Gap of an XYZ ferromagnet at its factorizing field on the body-centred cubic lattice

Spins ½ sit on the body-centred cubic lattice (each site has 8 neighbours). H sums a term h over the bonds: P + (3/2)Q, where P projects on 2|↑↑⟩ − 3|↓↓⟩ and Q on the singlet. Bound the least nonzero level Δ in the limit of large tori.

All bounds are rounded outwards (lower ones down, upper ones up). The percentage width comes from the printed bounds.

In Pauli matrices, h = 5/8 − (63/104)XX′ − (15/104)YY′ − (1/8)ZZ′ − (5/52)(Z + Z′). The two uniform products of |↑⟩ ± (√6/3)|↓⟩ have zero energy, and overlap by 1/5 per site.

Upper bounds. Call one ground state's spin 0 and the orthogonal spin 1. Then h gives 01 the energy 63/52 and 11 the energy 1/13, with amplitude −15/52 for 01 ↔ 10 and −√6/13 for 01 ↔ 11. Waves of a few flips become orthogonal to both ground states on large tori. One flip spread evenly over all sites costs 8 × 12/13 = 96/13. The normalized uniform waves of one flip and two on bonds have the matrix [[96/13,−4√6/13], [−4√6/13,443/26]], whose lowest level gives Δ ≤ 7.33. Bloch waves of all configurations within 1 move of one flip (5 per cell, 0.02 s) give 7.33, and 99.4% of the best one's weight is on single flips. Allowing up to 4 moves gains nothing in the first 3 digits.

Lower bounds come from H² ≥ γH. In H², products of disjoint bonds are ≥ 0, and adjacent ones obey {h,h′} ≥ −c(h + h′), with c set by the worse parity sector of three spins:
on ↓↑↑, ↑↓↑, ↑↑↓, ↓↓↓: h + h′ = [[55,−39,0,−24], [−39,78,−39,0], [0,−39,55,−24], [−24,0,−24,72]]/52, {h,h′} = [[1248,−2145,2097,−1800], [−2145,3042,−2145,1872], [2097,−2145,1248,−1800], [−1800,1872,−1800,2592]]/2704, c = 0.2969 ≤ 0.297
Also h ≤ h² ≤ (3/2)h. So each bond is left with γ = 1 − 14 × 0.297 ≈ −3.2, which proves nothing.

Knabe's argument squares the star of bonds at each site, which counts each adjacent pair once and each h² twice. The star of 8 has gap ≥ 1.124. Then each bond is left with γ = 1.124 + 1.124 − 3/2, and Δ ≥ 0.748.
The squares of bonds have gap ≥ 1.535 (a root of 338x³ − 3211x² + 9026x − 7512). Square each instead, with weight 1/3 so that no product is overcounted, correct the count of h², and pay c for the adjacent pairs left over. Then each bond is left with γ = 4 × 1.535 − 9/2 − 6 × 0.297 ≈ −0.14, which proves nothing.

A semidefinite program instead splits H² − γH, sharing out its nearby products and each P and Q among clusters so that every cluster's operator is ≥ 0:
clusters added | shapes so far | unknown weights | Δ ≥ | seconds
three connected sites | 3 | 6 | fails (≈ −2.8) | 0.02
a site with its neighbours and all their mutual bonds | 4 | 11 | 1.07 | 3
loops of 4 sites | 6 | 20 | 4.71 | 3
all connected sets of 4 | 16 | 89 | 4.79 | 3
all connected sets of 5 | 77 | 809 | 6.77 | 7
two loops with a common bond, up to 7 sites | 82 | 924 | 7.18 | 8
Without the products of disjoint bonds, the last row would give 1.84.

So 7.18 ≤ Δ ≤ 7.33, a width of 2.0% of the upper bound.